A sum of squares for the cluster model in a field on a ring of eight sites

Each site has a spin ½ with Pauli matrices X, Y, Z, and a string is a product of these. Enclose the lowest eigenvalue E₀ of
  (a) H = −2X₁Z₂Z₈ − 2Z₁X₂Z₃ − 2Z₂X₃Z₄ − 2Z₃X₄Z₅ − 2Z₄X₅Z₆ − 2Z₅X₆Z₇ − 2Z₆X₇Z₈ − 2Z₁Z₇X₈ − Y₁ − Y₂ − Y₃ − Y₄ − Y₅ − Y₆ − Y₇ − Y₈
  (b) H = −2X₁Z₂Z₈ − 2Z₁X₂Z₃ − 2Z₂X₃Z₄ − 4Z₃X₄Z₅ − 4Z₄X₅Z₆ − 2Z₅X₆Z₇ − 2Z₆X₇Z₈ − 2Z₁Z₇X₈ − Y₁ − 2Y₂ − Y₃ − 3Y₄ − 3Y₅ − Y₆ − 2Y₇ − Y₈

Bounds are rounded outwards (lower ones down, upper ones up). Unless stated otherwise, percentages come from the rounded numbers as printed.

(a) Giving each term its own lowest eigenvalue, E₀ ≥ −24. The aim is to write the energy as a constant plus squares A†A, whose means cannot be negative. H is unchanged by the site permutations (1 2 3 4 5 6 7 8) and (1 3)(4 8)(5 7). Average the ground state over the group that these generate, and write ≃ between operators that then have equal means. Then H ≃ −16Z₁X₂Z₃ − 8Y₁. In A†A, two strings with real coefficients leave a cross term only if they commute, and a relative factor i reverses that. Take
  A₁ = 10 − 10X₁Z₂Z₈ − Z₁Z₇X₈ − 3Y₁ − 2Y₈ − 2iX₂X₃Z₄ − 3iZ₂Z₃Z₄ − 3iX₃X₄Z₅
    A₁†A₁ = 236 − 200X₁Z₂Z₈ − 20Z₁Z₇X₈ − 60Y₁ − 40Y₈ + 20Y₁Z₂Z₇Y₈ − 40X₁Y₂X₃Z₄Z₈ + 12Y₁Y₈ − 12Y₂Y₃ − 18Z₂Y₃Y₄Z₅ ≃ 236 − 220Z₁X₂Z₃ − 100Y₁ + 2Z₁Y₂Y₃Z₄ − 40Z₁X₂Y₃X₄Z₅
  A₂ = 5 − 4Z₂X₃Z₄ − 6Y₄ + 5iX₄X₅Z₆
    A₂†A₂ = 102 − 40Z₂X₃Z₄ − 60Y₄ + 40Z₂X₃Y₄X₅Z₆ − 60Z₄X₅Z₆ ≃ 102 − 100Z₁X₂Z₃ − 60Y₁ + 40Z₁X₂Y₃X₄Z₅
Let W = A₁†A₁ + A₂†A₂, and compare it with the energy term by term:
operator | coefficient in W | in 20H
Z₁X₂Z₃ | −220 − 100 = −320 | −320
Y₁ | −100 − 60 = −160 | −160
Z₁Y₂Y₃Z₄ | 2 | 0
Z₁X₂Y₃X₄Z₅ | −40 + 40 = 0 | 0
1 | 236 + 102 = 338 | 0
So 20H ≃ W − 338 − 2Z₁Y₂Y₃Z₄. As ⟨W⟩ ≥ 0 and no string's mean exceeds 1 in size, E₀ ≥ (−338 − 2)/20 = −17.

For an upper bound, take the state with Z₁X₂Z₃ = Z₂X₃Z₄ = Z₃X₄Z₅ = Z₄X₅Z₆ = Z₅X₆Z₇ = Z₁Z₇X₈ = X₁Z₂Z₈ = Z₆X₇Z₈ = 1. Only products of the fixed strings have nonzero means, so ⟨Y₁⟩ = ⟨Y₂⟩ = ⟨Y₃⟩ = ⟨Y₄⟩ = ⟨Y₅⟩ = ⟨Y₆⟩ = ⟨Y₇⟩ = ⟨Y₈⟩ = 0. This gives ⟨H⟩ = −2 − 2 − 2 − 2 − 2 − 2 − 2 − 2 = −16.

Hence −17 ≤ E₀ ≤ −16, a gap of 6.3% of the trial energy's depth below the spectrum's mean (at 0). Numerically (uncertified) E₀ ≈ −16.6868, so the upper bound has 69% of the slack. Of the unrounded lower bound's slack in the ground state, in shares rounded to add up, the squares in turn hold 65%, 34%, and the leftover terms 1%.

(b) Term by term, E₀ ≥ −34. H is unchanged by the site permutation (1 8)(2 7)(3 6)(4 5). Average the ground state over the group that this generates, and write ≃ between operators that then have equal means. Then H ≃ −4X₁Z₂Z₈ − 4Z₁X₂Z₃ − 4Z₂X₃Z₄ − 8Z₃X₄Z₅ − 2Y₁ − 4Y₂ − 2Y₃ − 6Y₄. Take
  A₁ = 3Z₂X₃Z₄ − 5Z₄X₅Z₆ − 2iZ₃X₄X₅ − 3iZ₄X₅X₆
    A₁†A₁ = 47 − 30Z₂X₃X₅Z₆ − 20Z₃Y₄Z₆ − 30Y₆ ≃ 47 − 30Z₂X₃X₅Z₆ − 20Z₃Y₄Z₆ − 30Y₃
  A₂ = 3Y₁ − 4Y₂ + 3iX₂X₃Z₄
    A₂†A₂ = 34 − 24Y₁Y₂ − 24Z₂X₃Z₄
  A₃ = 9 − 3Z₂X₃Z₄ − 6Z₄X₅Z₆ − 6Y₄ − 2iZ₃Z₄Z₅ − iX₅X₆Z₇
    A₃†A₃ = 167 − 54Z₂X₃Z₄ − 108Z₄X₅Z₆ − 108Y₄ + 36Z₂X₃X₅Z₆ + 12Z₂Y₃Z₅ + 24Z₃Y₅Z₆ − 12Z₄Y₆Z₇ − 24Z₃X₄Z₅ ≃ 167 − 54Z₂X₃Z₄ − 132Z₃X₄Z₅ − 108Y₄ + 36Z₂X₃X₅Z₆ + 24Z₃Y₄Z₆
  A₄ = 5 − 2Z₆X₇Z₈ − 2Z₁Z₇X₈ − 2Y₇ − Y₈
    A₄² = 38 − 20Z₆X₇Z₈ − 20Z₁Z₇X₈ − 20Y₇ − 10Y₈ + 8Z₁Z₆Y₇Y₈ + 4Y₇Y₈ ≃ 38 − 20Z₁X₂Z₃ − 20X₁Z₂Z₈ − 20Y₂ − 10Y₁ + 8Y₁Y₂Z₃Z₈ + 4Y₁Y₂
Let W = 6A₁†A₁ + 3A₂†A₂ + 5A₃†A₃ + 18A₄²:
operator | in W | in 90H
X₁Z₂Z₈ | 18·(−20) = −360 | −360
Z₁X₂Z₃ | 18·(−20) = −360 | −360
Z₂X₃Z₄ | 3·(−24) + 5·(−54) = −342 | −360
Z₃X₄Z₅ | 5·(−132) = −660 | −720
Y₁ | 18·(−10) = −180 | −180
Y₂ | 18·(−20) = −360 | −360
Y₃ | 6·(−30) = −180 | −180
Y₄ | 5·(−108) = −540 | −540
Z₂X₃X₅Z₆ | 6·(−30) + 5·36 = 0 | 0
Z₃Y₄Z₆ | 6·(−20) + 5·24 = 0 | 0
Y₁Y₂ | 3·(−24) + 18·4 = 0 | 0
Y₁Y₂Z₃Z₈ | 18·8 = 144 | 0
1 | 6·47 + 3·34 + 5·167 + 18·38 = 1903 | 0
So 90H ≃ W − 1903 − 18Z₂X₃Z₄ − 60Z₃X₄Z₅ − 144Y₁Y₂Z₃Z₈. Thus E₀ ≥ (−1903 − 18 − 60 − 144)/90 = −425/18 ≥ −23.6112.

For an upper bound, start from the state with Z₁X₂Z₃ = Z₂X₃Z₄ = Z₃X₄Z₅ = Z₄X₅Z₆ = Z₅X₆Z₇ = Z₁Z₇X₈ = X₁Z₂Z₈ = Z₆X₇Z₈ = 1. With c = cos θ and s = sin θ, U = exp(iθG/2) has U†PU = cP + i·sPG if P anticommutes with G. Apply U in turn for
  G = Z₂X₃X₄, c₁ = 24/25, s₁ = 7/25
  G = X₅X₆Z₇, c₂ = 24/25, s₂ = 7/25
  G = Z₁X₇X₈, c₃ = 24/25, s₃ = 7/25
  G = X₁X₂Z₈, c₄ = 24/25, s₄ = 7/25
Only products of the fixed strings have nonzero means in the starting state, so ⟨X₁Z₂Z₈⟩ = ⟨Z₁X₂Z₃⟩ = c₄ = 24/25, ⟨Z₂X₃Z₄⟩ = c₁c₄ = 576/625, ⟨Z₃X₄Z₅⟩ = ⟨Z₄X₅Z₆⟩ = c₁c₂ = 576/625, ⟨Z₅X₆Z₇⟩ = c₂c₃ = 576/625, ⟨Z₆X₇Z₈⟩ = ⟨Z₁Z₇X₈⟩ = c₃ = 24/25, ⟨Y₁⟩ = ⟨Y₃⟩ = ⟨Y₆⟩ = ⟨Y₈⟩ = 0, ⟨Y₂⟩ = s₄ = 7/25, ⟨Y₄⟩ = s₁ = 7/25, ⟨Y₅⟩ = s₂ = 7/25, ⟨Y₇⟩ = s₃ = 7/25. This gives ⟨H⟩ = −2·(24/25) − 2·(24/25) − 2·(576/625) − 4·(576/625) − 4·(576/625) − 2·(576/625) − 2·(24/25) − 2·(24/25) − 2·(7/25) − 3·(7/25) − 3·(7/25) − 2·(7/25) = −21.5392.

Hence −23.6112 ≤ E₀ ≤ −21.5392, a gap of 9.6% of the trial energy's depth below the spectrum's mean (at 0). Numerically E₀ ≈ −21.9798, so the lower bound has 79% of the slack. The squares hold 42%, 21%, 15%, 12%, and the leftover terms 10%.